Two protons and three neutrons in the 0g9/2 shell with a delta force: bounds on the lowest I = 31/2, T = 1/2 level

Two protons and three neutrons occupy one j = 9/2 orbit, a finite basis of 20 states, as in the simplest model of ⁸⁵Mo on a ⁸⁰Zr core. In MeV,
H = −2 n₀ − 2.06 n₁ − 0.48 n₂ − 0.9 n₃ − 0.25 n₄ − 0.73 n₅ − 0.15 n₆ − 0.8 n₇ − 0.08 n₈ − 1.45 n₉,
where n_J counts the pairs of angular momentum J = 0, …, 9 (isospin 1 for even J, 0 for odd). The pair energies are those of an attractive contact force whose spin-triplet strength is 2 times its singlet strength, scaled and rounded. Bound E, the lowest of the three levels with total spin I = 31/2 and isospin T = 1/2.

Bounds are rounded outwards (lower ones down, upper ones up), and the certificate's collected terms down. Gaps and percentages come from the printed numbers.

⟨H⟩ depends only on the mean n_J ≥ 0, so minimizing it under any conditions that every state obeys bounds E from below. There are 5·4/2 = 10 pairs, so E ≥ 10·(−2.06) = −20.6. Written as a sum over pairs, T² fixes Y = n₀ + n₂ + n₄ + n₆ + n₈ at T(T + 1)/2 + 3·5·3/8 = 6. Likewise I² fixes X = 2 n₁ + 6 n₂ + 12 n₃ + 20 n₄ + 30 n₅ + 42 n₆ + 56 n₇ + 72 n₈ + 90 n₉ at I(I + 1) + 5·3·j(j + 1) = 1023/4 + 1485/4 = 627. These sum rules give −10.68, at n₀ = 55/24, n₈ = 89/24 and n₉ = 4.

The square of the rank-k multipole operator (k = 2, …, 9) can't be negative. Recoupled into pairs, it is G_k = 5 + 2 Σ R_k(J) n_J ≥ 0, with R_k(J) = −10(−1)^J{9/2 9/2 J; 9/2 9/2 k} (a 6j symbol). The isovector one (k ≥ 1) is G′_k = 15 + 2 (Σ_(J even) − 3 Σ_(J odd)) R_k(J) n_J ≥ 0. The SO(5) quasi-spin Casimir gives n₀ = [(5 − v)(21 − v)/4 + t(t + 1) − 3/4]/10 at seniority v and reduced isospin t. State counting allows (v, t) = (5, 1/2), so n₀ = 0.

Of these 18 inequalities the minimum violates five. Each step imposes the violated one that raises the bound most. Only the closest runners-up are named, and bounds come from the unrounded minima.
1. Imposing n₀ ≤ 0 gives E ≥ −7.43, at n₁ = 15/8, n₈ = 6 and n₉ = 17/8. In its place, G′₁ (which was −5.8) would give −9.97, G₅ (which was −1.0) would give −10.12 and G₃ (which was −0.86) would give −10.33.
2. G₃ = 5 − (6006 n₀ + 4550 n₁ + 2093 n₂ − 555 n₃ − 2429 n₄ − 2709 n₅ − 1120 n₆ + 1568 n₇ + 2940 n₈ − 1764 n₉)/3003 is −2.47 there. Imposing G₃ ≥ 0 gives E ≥ −7.35, at n₁ ≈ 0.880, n₂ ≈ 1.33, n₈ ≈ 4.67 and n₉ ≈ 3.12. In its place, G′₂ (which was −4.0) would give −7.36.
Now all 18 hold. For a certificate, subtract the conditions with rounded multipliers, collect terms, and give all 10 pairs the lowest coefficient:
H ≥ H − 1.443 (−n₀) − 0.03093 G₃ − 1.53 (Y − 6) − 0.006193 (X − 627)
≥ 12.9083 − 2.0252 n₀ − 2.0256 n₁ − 2.0257 n₂ − 0.9801 n₃ − 1.9289 n₄ − 0.9437 n₅ − 1.9517 n₆ − 1.1307 n₇ − 2.0257 n₈ − 2.0256 n₉
≥ 12.9083 − 10·2.0257 ≥ −7.35.
Leaving out one group at a time, the linear program falls to −9.47 without seniority and to −7.36 without the odd-rank G_k, and can spare the G′_k or the even-rank G_k.

Trial states in this sector bound E from above. One of greatest G₂, with n_J ≈ 0, 0, 0, 0.55, 0.94, 0.15, 1.17, 0.85, 3.89, 2.45, gives E ≤ −5.55. The best I = 31/2, T = 1/2 vector in 9 determinants (20 ms), with n_J ≈ 0, 0, 0, 0.24, 0.96, 0.24, 1.62, 0.97, 3.41, 2.55, gives E ≤ −5.62. The best vector's excess of 1.73 MeV over −7.35 comes from the certificate's terms (multiplier times value in the unrounded state), led by 0.895·0.969 for n₇ (50%), 1.082·0.243 for n₅ (15%), 1.0456·0.240 for n₃ (15%), 0.03093·4.30 for G₃ (8%) and 0.074·1.62 for n₆ (7%).

For O of the form a†a†a† (T1) or a†a†a (T2), the three-body terms of O†O + OO† ≥ 0 cancel, which leaves 49 matrix conditions on the n_J, of size ≤ 10. Step 2 violates eleven, above all T2 at rank 3/2 and isospin 1/2. That one implies −62 n₀ − 55 n₁ − 8 n₂ + 52 n₃ + 64 n₄ + 67 n₅ + 67 n₆ − 2 n₇ − 41 n₈ + 52 n₉ ≥ 0, where step 2 has −88, and this cut alone gives −7.30. With all 49, a minimum (uncertified) has n_J ≈ 0, 0.45, 1.27, 0.00, 0.23, 0.00, 0.47, 0.46, 4.03, 3.09.
conditions | E ≥ | gap | time
sum rules | −10.68 | 256% | <1 ms
linear program | −7.35 | 87% | 3 ms
+ T1 | −7.35 | 87% | 40 ms
+ T2 | −6.84 | 62% | 0.1 s
Gaps to the upper bound are shares of the 1.98 MeV spread of the pair energies. So −6.84 ≤ E ≤ −5.62 MeV, with the lower bound from the T2 row, whose own certificate isn't printed.

Nearby spins have these numbers of levels, two lower bounds and upper bound.
I | levels | linear program | + T1, T2 | E ≤
23/2 | 11 | −9.32 | −8.92 | −7.57
25/2 | 9 | −9.17 | −8.71 | −7.52
27/2 | 6 | −7.72 | −7.31 | −6.41
29/2 | 5 | −7.54 | −7.09 | −5.95
31/2 | 3 | −7.35 | −6.84 | −5.62
33/2 | 2 | −7.14 | −6.57 | −5.78
35/2 | 1 | −6.91 | −6.27 | −5.34
37/2 | 1 | −6.67 | −5.94 | −5.80
A further trial vector, of unrestricted spin, puts the lowest T = 1/2 level at or below −9.65. Run on all 19 possible spins, listed or not, the linear program leaves I = 1/2, 3/2, 5/2, 7/2, 9/2, 11/2, 13/2, 15/2, 17/2 or 21/2 for it, the least bound among the rest being −9.59 at I = 19/2. Adding T1 and T2 leaves I ≤ 17/2, the least bound among the rest being −9.59 at I = 19/2, where only the linear program was run.